A one-dimensional atom A₂BC with contact forces

The real line holds two bosons A of mass 9 and charge −1, one particle B of mass 4 and charge 1 and a fixed centre C of charge 1. H = Σpᵢ²/2mᵢ + Σgᵢⱼδ(xᵢ − xⱼ) over six pairs (ħ = 1), with the charges' products g(AA) = 1, g(AB) = −1, g(AC) = −1 and g(BC) = 1. Is A₂BC stable, and where is the bottom E of its spectrum?

Decimal bounds, including those on the margin of stability, are rounded outwards (lower ones down, upper ones up). Percentages come from the printed bounds.

A pair of reduced mass μ has the cusp exp(−κ|x|), with κ = −μg: κ(AA) = −1 × 9/2 = −9/2, κ(AB) = 1 × 36/13 = 36/13, κ(AC) = 1 × 9 = 9 and κ(BC) = −1 × 4 = −4. So AB is bound at −½ × 36/13 × 1 = −18/13 and AC is bound at −½ × 9 × 1 = −9/2.

Share each particle's kinetic energy equally among its attractive pairs (two for A, two for B), which then have reduced masses μ(AB) = 72/13 and μ(AC) = 18. Dropping the AA and BC repulsion leaves E ≥ −Σμg²/2 = −306/13 ≥ −23.5385.

Barta: E is at least the least Hψ/ψ of any positive ψ. The product ψ of the six cusps cancels every δ, and decays in each gap at the rate a = Σκ of the pairs spanning it. With vᵢ = −∂ᵢ ln ψ/mᵢ, the six orderings up to reflection have
ordering | a | v | Hψ/ψ = −Σ½mv² | probability, rounded to sum to 1
AABC | 189/26, 306/13, 14 | −21/26, −47/26, 31/13, 0 | −3969/1352 − 19881/1352 − 1922/169 = −19613/676 | 0.0076
AACB | 189/26, 306/13, 20/13 | −21/26, −47/26, 0, 5/13 | −3969/1352 − 19881/1352 − 50/169 = −12125/676 | 0.0696
ABAC | 189/26, 85/26, 14 | −21/26, 1, −31/26, 0 | −3969/1352 − 2 − 8649/1352 = −7661/676 | 0.0551
ABCA | 189/26, 85/26, 189/26 | −21/26, 1, 0, 21/26 | −3969/1352 − 2 − 3969/1352 = −5321/676 | 0.1061
ACAB | 189/26, 85/26, 20/13 | −21/26, 0, 5/26, 5/13 | −3969/1352 − 225/1352 − 50/169 = −2297/676 | 0.5013
BAAC | 20/13, 85/26, 14 | −5/13, −5/26, −31/26, 0 | −50/169 − 225/1352 − 8649/1352 = −4637/676 | 0.2603
The least value, in AABC, proves E ≥ −19613/676 ≥ −29.0134. The probabilities go as 1/Πa, and averaging with their unrounded values gives E ≤ −6.4187.

The v need not be a gradient. Squaring ∂ᵢ + mᵢvᵢ proves E ≥ −max Σ½mv² whenever the separation speeds of two neighbours, before and after their exchange, add up to at least −2g: −2 for AA, 2 for AB, 2 for AC and −2 for BC. The centre C keeps v = 0. The optimum rounds to this, with v reversed and negated in mirror images.
ordering | v | Σ½mv²
AABC | 0, −0.77, 1.73, 0 | 8.65385
AACB | −0.35, −1.35, 0, 0 | 8.7525
ABAC | −0.99, −0.44, −0.94, 0 | 8.77385
ABCA | −0.59, 1, 0, 1.06 | 8.62265
ACAB | −1, 0, 0.65, 1.06 | 8.64845
BAAC | −1.45, 0, −1, 0 | 8.705
In ACAB, for instance, AC has 1 + 1 = 2 with CAAB, CA has 0.65 + 1.35 = 2 with AACB and AB has 0.41 + 1.59 = 2 with ACBA. Hence E ≥ −8.77385.

For an upper bound, let the rate in a gap depend freely on the two groups that it separates: a = 7.8 for A–ABC, 3.2 for B–A₂C, 14.8 for C–A₂B, 20.6 for A₂–BC and 6 for AB–AC.
ordering | probability | v | Σ½mv² | contacts Σga
AABC | 0.0251 | −13/15, −64/45, 1.45, 0 | 16.69 | 7.8 − 20.6 + 14.8 = 2
AACB | 0.1161 | −13/15, −64/45, 0, 0.8 | 13.76 | 7.8 − 20.6 + 3.2 = −9.6
ABAC | 0.0862 | −13/15, 0.45, −44/45, 0 | 8.087 | −7.8 − 6 − 14.8 = −28.6
ABCA | 0.1636 | −13/15, 0.45, 0, 13/15 | 7.165 | −7.8 + 6 − 7.8 = −9.6
ACAB | 0.3988 | −13/15, 0, 14/45, 0.8 | 5.096 | −7.8 − 6 − 3.2 = −17
BAAC | 0.2102 | −0.8, −14/45, −44/45, 0 | 6.018 | −3.2 + 6 − 14.8 = −12
The unrounded entries give E ≤ −7.2185, and sums of 3, 8 and 24 such functions, with identical particles told apart and then symmetrized, give −7.3236, −7.4627 and −7.5215 (0.95 s).

Against E ≤ −7.5215, relative gaps are 213% for shared kinetic energy, 286% for Barta and 15% for the unrounded v, whose bound is −8.6819 (10 ms). Dropping the AA repulsion lowers that to −11.558. Dropping the BC repulsion lowers that to −10.501. Uncertified, the optimum's multipliers (and the trial state) give probability 0.245 (0.370) to ACAB, 0.150 (0.181) to BAAC and 0.194 (0.159) to ABCA, the trial state's three likeliest orderings, while ⟨δ⟩ is 1.37 (2.18) for AA, 2.94 (2.52) for AB, 6.56 (6.91) for AC and 0.26 (1.60) for BC.

The same bound on the fragments gives thresholds of at least −6.2501 for B + A₂C, −153/26 for AB + AC, at least −5.4038 for A + ABC, at least −2.8574 for C + A₂B and 0 for A₂ + BC. So A₂BC is stable, by at least 1.2714, or about 17% of |E|.